Seven quantum particles joined as a network of 9 bonds: bounds from springs

Seven distinguishable particles of mass 1, except that numbers 3 and 6 have mass 2, move in the two-dimensional continuum at zero total momentum. They are bonded along 12, 15, 17, 23, 26, 27, 34, 45, 46, and H = Σpᵢ²/2mᵢ + Σ_bonds v(r), with ħ = 1. Bound the ground-state energy E for v = ln r and v = r.

Bounds are rounded outwards (lower ones down, upper ones up), and the constants in their formulas in the safe direction. Percentages come from the printed numbers.

If the kinetic energy is at least Σap², with each p conjugate to its bond, then E is at least the sum of the lowest levels e(a) of ap² + v. The naive split divides each particle's 1/2m equally among its bonds. Any springs kr²/2 on the bonds give a split that wastes nothing: if their ground state has ⟨r²⟩ = D on a bond, then a = kD²/2 and p = Σₗ⟨rₗ·r⟩pₗ/⟨r²⟩ (optimized Hall–Post). In the tables D, a and e are rounded down in turn, and sums count each bond of a row. For k = 1 the normal modes' z = ω² solve (z − 1)(z⁵ − 15z⁴ + 84z³ − 215z² + 245z − 99) = 0, and are 0.933, 1, 1.49, 3.40, 4.23, 4.94, so Σω = ΣD ≈ 9.31.
bonds | naive a | D | a
12 | 1/6 + 1/8 = 7/24 | 1.002134 | 0.502136
15 | 1/6 + 1/4 = 5/12 | 1.163062 | 0.676356
17 | 1/6 + 1/4 = 5/12 | 1.108547 | 0.614438
23, 26 | 1/8 + 1/8 = 1/4 | 0.935837 | 0.437895
27 | 1/8 + 1/4 = 3/8 | 1.078382 | 0.581453
34, 46 | 1/8 + 1/6 = 7/24 | 0.966001 | 0.466578
45 | 1/6 + 1/4 = 5/12 | 1.155935 | 0.668092

For v = ln r, scaling gives e(a) ≥ 0.526508 + (ln a)/2. The best springs obey k ∝ 1/D, solved by iteration (0.05 s) and rounded.
bond | naive e | e at k = 1 | tuned k | D | a | e
12 | −0.0896 | 0.1820 | 0.87 | 1.09481 | 0.52139 | 0.2008
15 | 0.0887 | 0.3309 | 0.7 | 1.36097 | 0.64828 | 0.3097
17 | 0.0887 | 0.2829 | 0.76 | 1.25765 | 0.60103 | 0.2719
23 (×2) | −0.1667 | 0.1136 | 1 | 0.95238 | 0.45351 | 0.1311
27 | 0.0360 | 0.2553 | 0.79 | 1.20118 | 0.56991 | 0.2453
34 (×2) | −0.0896 | 0.1453 | 0.95 | 1.00068 | 0.47564 | 0.1549
45 | 0.0887 | 0.3248 | 0.71 | 1.33806 | 0.63559 | 0.2999
Summing over bonds gives E ≥ −0.3001 (naive), 1.8937 (k = 1) and 1.8996 (tuned k). Parabolas α + 1.1 kr²/2 that touch v lie above it, so envelope theory gives Σα + Σω ≤ −4.2033 + 8.5661 × √1.1, and E ≤ 4.7810. A Gaussian with variances sD has ⟨H⟩ ≤ 2.1416/s + 4.5 ln s + 1.0249, so E ≤ 2.1836 at s = 0.476. Write it as exp(−ρ²/4s). Any function of this hyperradius ρ sees at most −0.71387∇² + 9 ln ρ − 9.7717 in 12 dimensions, the operator that reproduces those terms, so E ≤ 2.1225.
Thus 1.8996 ≤ E ≤ 2.1225. Relative to ⟨T⟩ = 4.5, the three splits fall short by 54%, 5.1% and 5.0%, and the envelope misses by 59%. Tuning the springs closes 3% of the gap left at k = 1.

For v = r, scaling gives e(a) ≥ 1.73721 a^(1/3). The best springs obey k ∝ 1/√D, solved by iteration (0.05 s) and rounded.
bond | naive e | e at k = 1 | tuned k | D | a | e
12 | 1.152 | 1.38078 | 0.95 | 1.035883 | 0.509700 | 1.38768
15 | 1.297 | 1.52490 | 0.87 | 1.236169 | 0.664729 | 1.51612
17 | 1.297 | 1.47687 | 0.9 | 1.162742 | 0.608386 | 1.47201
23 (×2) | 1.094 | 1.31919 | 1 | 0.942247 | 0.443914 | 1.32521
27 | 1.252 | 1.44996 | 0.92 | 1.121415 | 0.578482 | 1.44749
34 (×2) | 1.152 | 1.34739 | 0.98 | 0.979469 | 0.470086 | 1.35075
45 | 1.297 | 1.51867 | 0.88 | 1.221527 | 0.656536 | 1.50986
Summing over bonds gives E ≥ 10.787 (naive), 12.68434 (k = 1) and 12.68508 (tuned k). Parabolas α + 1.04 kr²/2 that touch v lie above it, so envelope theory gives Σα + Σω ≤ 4.605 + 9.017 × √1.04, and E ≤ 13.801. A Gaussian with variances sD has ⟨H⟩ ≤ 2.2543/s + 11.647 √s, so E ≤ 12.733 at s = 0.531. Functions of its hyperradius see at most −0.75144∇² + 3.4329 ρ in 12 dimensions, so E ≤ 12.721.
Thus 12.68508 ≤ E ≤ 12.721. Relative to the best upper bound, the three splits fall short by 15%, 0.29% and 0.28%, and the envelope misses by 8.5%. Tuning the springs closes 2% of the gap left at k = 1.